Three charges, L = 1 with even parity: from a local energy fitted at a few configurations to a proof

Particles 1, 2 and 3 move with masses 1, 1 and 4 and charges −1, −1 and 2, and their centre of mass is at rest. The distances of 1 and 2 from 3 are a and b, and from each other u. Throughout, ∇² stands for Σ∇ᵢ²/mᵢ and ∇f·∇g for Σ∇ᵢf·∇ᵢg/mᵢ, summed over the moving particles. E is the lowest level with orbital angular momentum 1 and even parity. In units with ħ = 1, in which the Coulomb energy of unit charges at unit distance is 1,
  H = −∇²/2 + V, with V = −2/a − 2/b + 1/u.
A large variational calculation gives E ≈ −0.565015 (computed), and the continuum for this symmetry starts at −0.4 (the symmetry rules out s orbitals). The task is to prove a lower bound without a basis set.

Use Hylleraas's coordinates s = a + b, t = a − b and u. Let p = ab, and let c = (a² + b² − u²)/(2ab) be the cosine of the angle at 3. So V = 1/u − 2s/p, and the configurations are |t| ≤ u ≤ s. The Cartesian coordinates x₁, y₁, x₂, y₂ are measured from 3. The lowest state with angular momentum 0 about the z axis is unique and has no nodes beyond those that its symmetry forces, so it is χ times a function of s, t and u that is even in t, where χ = x₁y₂ − y₁x₂. As ∇²χ = 0, ∇²(χf) = χΔf, where Δf = ∇²f + 2∇χ·∇f/χ. Then
  |∇s|² = 5/2 + c/2, |∇t|² = 5/2 − c/2, |∇u|² = 2, ∇s·∇t = 0, ∇s·∇u = s(1 − c)/u, ∇t·∇u = t(1 + c)/u, Δs = 5s/p, Δt = −5t/p, Δu = 8/u.

The local energy of φ = χ exp(−S) is
  W = Hφ/φ = V + ΔS/2 − |∇S|²/2.
For any state ψ of this form, integration by parts gives ⟨ψ|H − W|ψ⟩ = ∫|∇ψ − ψ∇φ/φ|²/2 ≥ 0, so E ≥ inf W (Barta's inequality). Here S must be finite inside the region. It may have cusps, but no kink across a surface, which would add a delta function to W. It is easy to choose the coefficients that maximize the lowest W on a sample of configurations, but that proves nothing, since the optimum tends to push W down wherever it is not sampled. So minimize W numerically to find a counterexample, a simple configuration where W is lower, add it to the sample, and optimize again. The coefficients are rounded one at a time, optimizing the rest again. Rounding can lower W a little. The final bound is a round number just below inf W, and its gap to E comes from the printed numbers. Where W can diverge, the constraint is that its leading coefficient is not negative. Limits are for ε → 0⁺.

Take S = αs + βu + γ(ln(10 + a) + ln(10 + b)) + δt²/(30 + u²), for which
  ∂S/∂s = α + γ/(2(10 + a)) + γ/(2(10 + b)),
  ∂S/∂t = γ/(2(10 + a)) − γ/(2(10 + b)) + 2δt/(30 + u²),
  ∂S/∂u = β − 2δt²u/(30 + u²)²,
  ΔS = 8β/u + 5αs/p + 5γ/(a(10 + a)) − 5γ/(4(10 + a)²) + 5γ/(b(10 + b)) − 5γ/(4(10 + b)²) + 5δ/(30 + u²) − 10δt²/(p(30 + u²)) − δc/(30 + u²) − 8δt²(1 + c)/(30 + u²)² − 20δt²/(30 + u²)² + 16δt²u²/(30 + u²)³.
The last two terms of S were picked by scanning about 60 simple ones, with constants sized from the variational wave function. That scan already optimized S over all configurations, and proved E ≥ −0.606 with
  S = 0.29s + 0.01u + 5.2(ln(10 + a) + ln(10 + b)) − 0.4t²/(30 + u²).
Here the coefficients are found again from a sample, and the known optimum's gap to E sets how finely to round, and when to stop.

Begin with a sample of typical configurations, drawn at random from the variational wave function and moved to the nearest points of a coarse grid:
  s = 9, t = 1, u = 7 (102° apart as seen from 3): W ≈ −0.7571 + 1.125α + 0.5714β + 0.07201γ + 0.02843δ − (1.095α + 0.7042β + 0.07564γ − 0.00158δ)² − (0.71β − 0.0001916γ + 0.0004449δ)² − (0.002708γ − 0.02879δ)²
  s = 7, t = 2, u = 6 (115° apart as seen from 3): W ≈ −1.078 + 1.556α + 0.6667β + 0.1113γ + 0.006843δ − (1.07α + 0.7755β + 0.07968γ − 0.008546δ)² − (0.6313β − 0.0008415γ + 0.002287δ)² − (0.006368γ − 0.06995δ)²
  s = 6, t = 2, u = 4 (76° apart as seen from 3): W ≈ −1.25 + 1.88α + β + 0.141γ − 0.0258δ − (1.15α + 0.491β + 0.0887γ − 0.00743δ)² − (0.871β − 0.00214γ + 0.018δ)² − (0.00612γ − 0.0895δ)²
  s = 10, t = 4, u = 8 (98° apart as seen from 3): W ≈ −0.8274 + 1.19α + 0.5β + 0.07925γ − 0.02762δ − (1.102α + 0.6482β + 0.07479γ − 0.01878δ)² − (0.7615β − 0.002547γ + 0.001888δ)² − (0.00994γ − 0.09348δ)²
  s = 4.4, t = 2, u = 4 (124° apart as seen from 3): W ≈ −2.042 + 2.865α + β + 0.2366γ − 0.06971δ − (1.053α + 0.8159β + 0.08692γ − 0.01234δ)² − (0.5782β − 0.00128γ + 0.007706δ)² − (0.007873γ − 0.1012δ)²

Round 1. The best coefficients for the sample are about δ = −1.3, γ = −8.3, β = −0.11 and α = 1.343, and the lowest W in it is then −0.571.
A counterexample is s = ε + ε², t = ε, u = ε (both at 3, in line on the same side of 3), where
  ε²W → 5α + γ/2 − 4.
With these coefficients that is −1.4, so W → −∞. Add it to the sample.

Round 2. The best coefficients for the sample are about δ = −0.25, γ = 4.5, β = 0.025 and α = 0.35, and the lowest W in it is then −0.592.
A counterexample is s = 1/ε + 0.01, t = 1/ε, u = 1/ε (particle 1 far away, in line on the same side of 3), where
  W tends to about −400 + 500α + 49.9688γ − (1.22474α + 0.0612066γ)² − (β − 0.049975γ)².
With these coefficients that is −0.676. Add it to the sample.

Round 3. The best coefficients for the sample are about δ = −0.25, γ = 4.5, β = 0.025 and α = 0.351, and the lowest W in it is then −0.592.
A counterexample is s = 23, t = 20, u = 20 (in line on the same side of 3), where
  W ≈ −1.3764 + 1.7829α + 0.2β + 0.14326γ − 0.16241δ − (1.2247α + 0.07269γ)² − (β − 0.027605γ + 0.00649δ)².
With these coefficients that is −0.643. Add it to the sample.

Round 4. The best coefficients for the sample are about δ = −0.6, γ = 4.5, β = 0.014 and α = 0.352, and the lowest W in it is then −0.593.
A counterexample is s = 1/ε + 1, t = 1/ε, u = 1/ε (particle 1 far away, in line on the same side of 3), where
  W → −3α²/2 − αγ/7 − β² + 2βγ/21 − 5γ²/882 + 5α + 415γ/882 − 4.
With these coefficients that is −0.644. Add it to the sample.

Round 5. The best coefficients for the sample are about δ = −0.51, γ = 4.9, β = 0.017 and α = 0.325, and the lowest W in it is then −0.594.
A counterexample is s = 7, t = 0, u = 5 (91° apart as seen from 3), where
  W ≈ −0.9429 + 1.429α + 0.8β + 0.09896γ + 0.04564δ − (1.116α + 0.6402β + 0.08265γ)² − (0.7682β)².
With these coefficients that is −0.610. Add it to the sample.

Round 6. The best coefficients for the sample are about δ = −0.28, γ = 5.8, β = 0.029 and α = 0.222, and the lowest W in it is then −0.598.
A counterexample is s = 8, t = 5, u = 6 (64° apart as seen from 3), where
  W ≈ −1.474 + 2.051α + 0.6667β + 0.1612γ − 0.225δ − (1.166α + 0.3226β + 0.08601γ − 0.02222δ)² − (0.9465β − 0.008328γ + 0.03058δ)² − (0.01135γ − 0.1305δ)².
With these coefficients that is −0.611. Add it to the sample.

Round 7. The best coefficients for the sample are about δ = −0.37, γ = 5.6, β = 0.014 and α = 0.244, and the lowest W in it is then −0.600.
No configuration is much lower now. With S = 0.244s + 0.014u + 5.6(ln(10 + a) + ln(10 + b)) − 0.37t²/(30 + u²), the inequality W ≥ −0.607, with its denominators cleared, was verified rigorously for all configurations by Bernstein subdivision. That proves E ≥ −0.607, which leaves a gap of 0.042 to the computed E. This bound is worse than the −0.606 that the scan had already proved. Without rounding, the lowest W in the sample could reach −0.599 (computed). So no coefficients can give more than about that, and the rest of the gap needs more terms.